Beyond T2 with three-electron density matrices: HSiAs, (8e, 8o)

The model geometry is linear, with these bond lengths in Å: Si–As 2.05; Si–H 1.49. H is the Coulomb Hamiltonian of 8 electrons in the 8 natural orbitals of a ¹A₁ CASSCF/def2-TZVP solution, with 20 inner orbitals (11 a₁, 1 a₂, 4 b₁, 4 b₂) kept full. This finite model is defined by its integrals in double precision, and its lower bounds say nothing about the continuum.

Orbitals (C2v labels; main atomic weights):
1 (a₁): σ(Si–H); H 1s 45%, Si 3s 31%
2 (a₁): σ(Si–As); As 4p 51%, Si 3s 18%
3 (b₁), 4 (b₂): π(Si–As); As 4p 58%, Si 3p 41%
5 (b₁), 6 (b₂): π*(Si–As); Si 3p 57%, As 4p 42%
7 (a₁): σ*(Si–As, Si–H); Si 3s 41%, As 4p 29%
8 (a₁): σ*(Si–As, Si–H); Si 3p 43%, H 1s 25%, non-valence 13%

The determinant Φ with occupations |22220000⟩ lies at −2523.6502 hartree. E is H's lowest singlet eigenvalue, in millihartree (mEh) from there, and −E will be called the correlation energy. How much of the gap that the two-electron conditions leave do the four three-electron conditions close, and which of them matter?

Energy bounds are rounded outwards (lower ones down, upper ones up). The gaps and percentages that follow come from the printed numbers, except the last sentence's shares, which are rounded to add up to 100%.

⟨H⟩ is linear in the one- and two-electron density matrices (the moments), so its minimum under conditions that every state obeys is a lower bound, here certified in interval arithmetic. The minimizing moments are called the optimum. With annihilators a, occupations n = a†a and their total N, ⟨B†B⟩ ≥ 0 for any linear combination B of monomials aa (D), a†a† (Q) or a†a (G). For aaa (T1) or a†aa (T2), the three-electron terms cancel in ⟨B†B + BB†⟩ ≥ 0. The moments are spin-invariant, and obey the sum rules ⟨X(N − 8)⟩ = ⟨XS_z⟩ = 0 for X = 1 or a†a.

Full CI (492 ¹A₁ functions) gives a state Ψ with the leading weights |22220000⟩ 0.877, |22022000⟩ 0.022, |22200200⟩ 0.022, |22111100⟩ 0.021, |21121010⟩ 0.011, |21210110⟩ 0.011. Ψ proves E ≤ −99.1508 and is numerically exact, so a lower bound's gap to that is its own slack. With two-electron moments alone:
conditions | E ≥ | gap | gap over −E | seconds
DQG | −112.22 | 13.0692 | 13% | 0.1
DQG+T1 | −104.74 | 5.5892 | 5.6% | 0.3
DQG+T1+T2 | −100.144 | 0.9932 | 1.0% | 1.7

T1 and T2 each ask only that a sum of two squares be positive. With three-electron moments as further unknowns, each square can be held positive alone: ⟨B†B⟩ ≥ 0 for B of type aaa (D3) and a†a†a† (Q3), which add up to T1, and a†aa (E3) and a†a†a (F3), which add up to T2. The sum rules, now also with X = a†a†aa, tie the 56 electron triples to the 28 pairs. The unknowns grow from 352 to 4,488, and the new conditions are matrices of these sizes, by spatial symmetry.
operators | a₁ | a₂ | b₁ | b₂
D3, Q3, spin 1/2 | 52 | 32 | 42 | 42
D3, Q3, spin 3/2 | 12 | 16 | 14 | 14
E3, F3, spin 1/2 | 160 | 96 | 128 | 128
E3, F3, spin 3/2 | 64 | 48 | 56 | 56

Each line below adds some of them to DQG+T1+T2. An eigenvalue is the least value of a condition's mean square over B with coefficients of norm 1, and the last column has those below −10⁻⁵ of the conditions left out, at the optimum found. That optimum is uncertified. Its three-electron moments do not enter ⟨H⟩ and need not be unique, so one violated inequality can sometimes be mended at no cost, even where the whole condition cannot.
added | E ≥ | gap over −E | share of the DQG+T1+T2 gap closed | seconds | eigenvalues
D3 and Q3 | −100.143 | 1.0% | 0.1% | 44 | E3 −0.011, F3 −0.011
E3 | −99.420 | 0.27% | 73% | 46 | D3 −0.00002, Q3 −0.0011, F3 −0.0016
F3 | −99.405 | 0.26% | 74% | 48 | D3 −0.00053, Q3 −0.00005, E3 −0.0014
E3 and F3 | −99.2441 | 0.094% | 91% | 61 | D3 −0.00002, Q3 −0.00005
all four | −99.2428 | 0.093% | 91% | 61 | –

With D3 and Q3, the optimum violates F3, for example on orbitals 1 [σ(Si–H)], 2 [σ(Si–As)] and 7, 8 [σ*(Si–As, Si–H)]. Take B₁ = a†₂↑a†₇↑a₇↓, B₂ = a†₁↑a†₇↑a₇↓ and B₃ = a†₁↑a†₇↑a₈↓.
rounded mean of | Ψ | optimum
B₁†B₁ = (1−n₂↑)(1−n₇↑)n₇↓ = n₇↓ − n₂↑n₇↓ − n₇↑n₇↓ + n₂↑n₇↑n₇↓ | 0.00312 | 0.00362
B₂†B₂ = (1−n₁↑)(1−n₇↑)n₇↓ | 0.00288 | 0.00304
B₃†B₃ = (1−n₁↑)(1−n₇↑)n₈↓ | 0.00177 | 0.00179
B₁†B₂ = −(1−n₇↑)n₇↓a†₁↑a₂↑ | −0.00046 | −0.00083
B₁†B₃ = −(1−n₇↑)a†₁↑a†₇↓a₈↓a₂↑ | −0.00076 | −0.00084
B₂†B₃ = (1−n₁↑)(1−n₇↑)a†₇↓a₈↓ | −0.00189 | −0.00203
For B = B₁ + 2B₂ + 3B₃, the last column gives ⟨B†B⟩ = 0.00362 + 4×0.00304 + 9×0.00179 − 4×0.00083 − 6×0.00084 − 12×0.00203 = −0.00083, against 0.00149 in Ψ. T2 lets this pass, because the optimum's ⟨BB†⟩ is about 0.24, which makes up for it. Imposing this 3×3 block alone gains next to nothing.

With E3, the optimum violates F3, for example on orbitals 1 [σ(Si–H)], 2 [σ(Si–As)] and 7, 8 [σ*(Si–As, Si–H)]. Take B₁ = a†₇↑a†₈↑a₂↓ and B₂ = a†₁↑a†₂↑a₂↓.
rounded mean of | Ψ | optimum
B₁†B₁ = n₂↓(1−n₇↑)(1−n₈↑) = n₂↓ − n₂↓n₇↑ − n₂↓n₈↑ + n₂↓n₇↑n₈↑ | 0.94955 | 0.94904
B₂†B₂ = (1−n₁↑)(1−n₂↑)n₂↓ | 0.00035 | 0.00011
B₁†B₂ = n₂↓a†₁↑a†₂↑a₈↑a₇↑ | 0.01437 | 0.01454
In the last column the cross term's size exceeds the Cauchy–Schwarz limit √(0.94904×0.00011) = 0.01022. For B = B₁ − 46B₂, ⟨B†B⟩ = 0.94904 + 2116×0.00011 − 92×0.01454 = −0.15588, against 0.36811 in Ψ. T2 lets this pass, because the optimum's ⟨BB†⟩ is about 30, which makes up for it. Imposing this 2×2 block alone gains next to nothing.

With F3, the optimum violates E3, for example on orbitals 1 [σ(Si–H)], 2 [σ(Si–As)] and 7, 8 [σ*(Si–As, Si–H)]. Take B₁ = a†₈↓a₂↑a₁↑ and B₂ = a†₈↓a₈↑a₇↑.
rounded mean of | Ψ | optimum
B₁†B₁ = n₁↑n₂↑(1−n₈↓) = n₁↑n₂↑ − n₁↑n₂↑n₈↓ | 0.960223 | 0.959810
B₂†B₂ = n₇↑n₈↑(1−n₈↓) | 0.000281 | 0.000203
B₁†B₂ = (1−n₈↓)a†₁↑a†₂↑a₈↑a₇↑ | 0.014402 | 0.014625
In the last column the cross term's size exceeds the Cauchy–Schwarz limit √(0.959810×0.000203) = 0.013959. For B = B₁ − 56B₂, ⟨B†B⟩ = 0.959810 + 3136×0.000203 − 112×0.014625 = −0.041582, against 0.228415 in Ψ. T2 lets this pass, because the optimum's ⟨BB†⟩ is about 5.4, which makes up for it. Imposing this 2×2 block alone gains next to nothing.

The optima can be compared with Ψ. In this selection, n with no arrow counts both spins, and S is an orbital's spin.
rounded mean of | Ψ | all four | DQG+T1+T2 | DQG
n₁ | 1.973 | 1.973 | 1.973 | 1.964
n₂ | 1.949 | 1.949 | 1.948 | 1.938
n₃, n₄ | 1.908 | 1.908 | 1.904 | 1.895
n₅, n₆ | 0.094 | 0.095 | 0.098 | 0.109
n₇ | 0.059 | 0.060 | 0.061 | 0.070
n₈ | 0.014 | 0.014 | 0.014 | 0.018
a†₅↑a†₅↓a₃↓a₃↑ | −0.152 | −0.153 | −0.154 | −0.158
a†₇↑a†₇↓a₂↓a₂↑ | −0.076 | −0.076 | −0.077 | −0.072
a†₇↑a†₇↓a₁↓a₁↑ | −0.058 | −0.058 | −0.058 | −0.061
S₃·S₅ | −0.016 | −0.016 | −0.016 | −0.016
S₃·S₄ | −0.012 | −0.012 | −0.014 | −0.019

So −99.2428 ≤ E ≤ −99.1508. The three-electron conditions divide the gap by about 0.9932/0.0920 = 11, for 36 times the run time. What is left is the sum of the certificate's squares in Ψ. In the one found, before rounding, E3 holds 50%, F3 holds 47% and Q3 holds 3%.